How densely can fermions fill a Landau level with some angular momenta forbidden?

Fermions with four flavours occupy one Landau level of the infinite plane, with magnetic length 1, and m is a pair's relative angular momentum. We bound the greatest filling ν, in particles per flux quantum, at which (a) no pair has m = 1; (b) no pair has m = 0, 1 or 3; (c) no pair has m = 0, 1, 2 or 4.

Ceilings on ν are rounded up, and ratios come from the printed numbers.

The guiding centres Rⱼ have a structure factor s = ⟨|Σⱼ exp(ik·Rⱼ)|²⟩/N ≥ 0, averaged over angles and without the mean density's peak. Write x = k² and [f] = ∫s f exp(−x/2) dx. A particle has on average aₘ = 2ν − 2(−1)ᵐ + [Lₘ] ≥ 0 partners of relative angular momentum m, with Laguerre's Lₘ(x). Swapping a pair's flavours gives −(−1)ᵐ, so the SU(4) generators' structure factor, also nonnegative, has moments [Lₘ]′ = 15/2 − (5/4)aₘ for even m and −15/2 + (3/4)aₘ for odd m. A nonnegative function has a nonnegative moment, and adding amplitudes until only ν is left caps ν. Interval arithmetic proves each inequality for all x ≥ 0.

(a) a₁ = 0. Halperin's state, with powers 3 (like) and 2 (unlike), reaches ν = 4/9.
W = 0.62625L₀ + 0.24875L₁ + 0.125L₂ − 0.00025L₃ = 0.99975 − 0.498x + 0.12425x²/2 + 0.00025x³/6 ≥ 0
Y = 0.501L₀ + 0.199L₁ + 0.1L₂ − 0.001L₃ = 0.799 − 0.396x + 0.097x²/2 + 0.001x³/6 ≥ 0

x | 0.5 | 1 | 2 | 4 | 7 | 10 | 15
W | 0.766 | 0.564 | 0.253 | 0.004 | 0.572 | 2.274 | 7.649
Y | 0.613 | 0.452 | 0.202 | 0.002 | 0.461 | 1.856 | 6.334

So 0 ≤ [W] + [Y]′ + 0.001a₃ = 4.028 − 1.9995ν, and ν ≤ 2.0146.

(b) a₀ = a₁ = a₃ = 0. Halperin's state, with powers 5 (like) and 4 (unlike), reaches ν = 4/17.
W = 0.86L₀ + 0.15L₁ − 0.02L₃ = 0.99 − 0.09x − 0.06x²/2 + 0.02x³/6 ≥ 0

x | 0.5 | 1 | 2 | 2.9 | 4 | 7.4 | 10 | 15
W | 0.938 | 0.873 | 0.717 | 0.558 | 0.363 | 0.032 | 0.423 | 4.140

So 0 ≤ [W] = 1.46 − 1.98ν, and ν ≤ 0.7374.

(c) a₀ = a₁ = a₂ = a₄ = 0. Laughlin's Π(zᵢ − zⱼ)³, in one flavour, reaches ν = 1/3.
W = 0.52025L₀ + 0.24975L₁ + 0.16725L₂ + 0.062L₄ = 0.99925 − 0.83225x + 0.53925x²/2 − 0.248x³/6 + 0.062x⁴/24 ≥ 0
Y = 0.001L₀ − 0.001L₁ + 0.001L₂ = 0.001 − 0.001x + 0.001x²/2 ≥ 0

x | 0.5 | 1 | 2 | 4 | 6.2 | 10 | 15
W | 0.646 | 0.398 | 0.124 | 0.0003 | 0.170 | 4.139 | 40.46
Y | 0.001 | 0.001 | 0.001 | 0.005 | 0.014 | 0.041 | 0.099

So 0 ≤ [W] + [Y]′ = 1.022 − 1.9985ν, and ν ≤ 0.5114.

Optimized ceilings on ν follow, first from the pair constraints up to a given m, and last with one group of them left out.

Constraints | (a) | (b) | (c) | Time
m ≤ 1 | 4.0001 | – | – | <0.01 s
m ≤ 3 | 2.0001 | 0.7288 | – | 0.02 s
m ≤ 4 | – | – | 0.5001 | 0.04 s
m ≤ 5 | 1.8678 | 0.6961 | 0.5001 | 0.04 s
m ≤ 7 | 1.8218 | 0.6948 | 0.4785 | 0.07 s
m ≤ 11 | 1.8141 | 0.6935 | 0.4771 | 0.09 s
m ≤ 15 | 1.8136 | 0.6922 | 0.4771 | 0.09 s
m ≤ 19 | 1.8113 | 0.6919 | 0.4771 | 0.1 s
m ≤ 18 without aₘ ≥ 0 | 1.8169 | 0.7288 | 0.5001 | –
m ≤ 19 without the flavour channel | none found | 0.6922 | 0.4771 | –

So the greatest filling lies (a) between 4/9 and 1.8113, a ratio of 4.08; (b) between 4/17 and 0.6919, a ratio of 2.94; (c) between 1/3 and 0.4771, a ratio of 1.43. With pair constraints alone, the relaxations' optima begin with these uncertified amplitudes, where 0 means under 0.0005:

m | 0 | 1 | 2 | 3 | 4 | 5 | 6 | 7 | 8 | 9
(a) aₘ | 3.90 | 0 | 1.80 | 9.46 | 4.90 | 6.05 | 0 | 1.18 | 1.35 | 0
(b) aₘ | 0 | 0 | 5.51 | 0 | 0 | 0 | 0 | 5.60 | 3.26 | 0.96
(c) aₘ | 0 | 0 | 0 | 4.66 | 0 | 1.36 | 0 | 0 | 0 | 1.81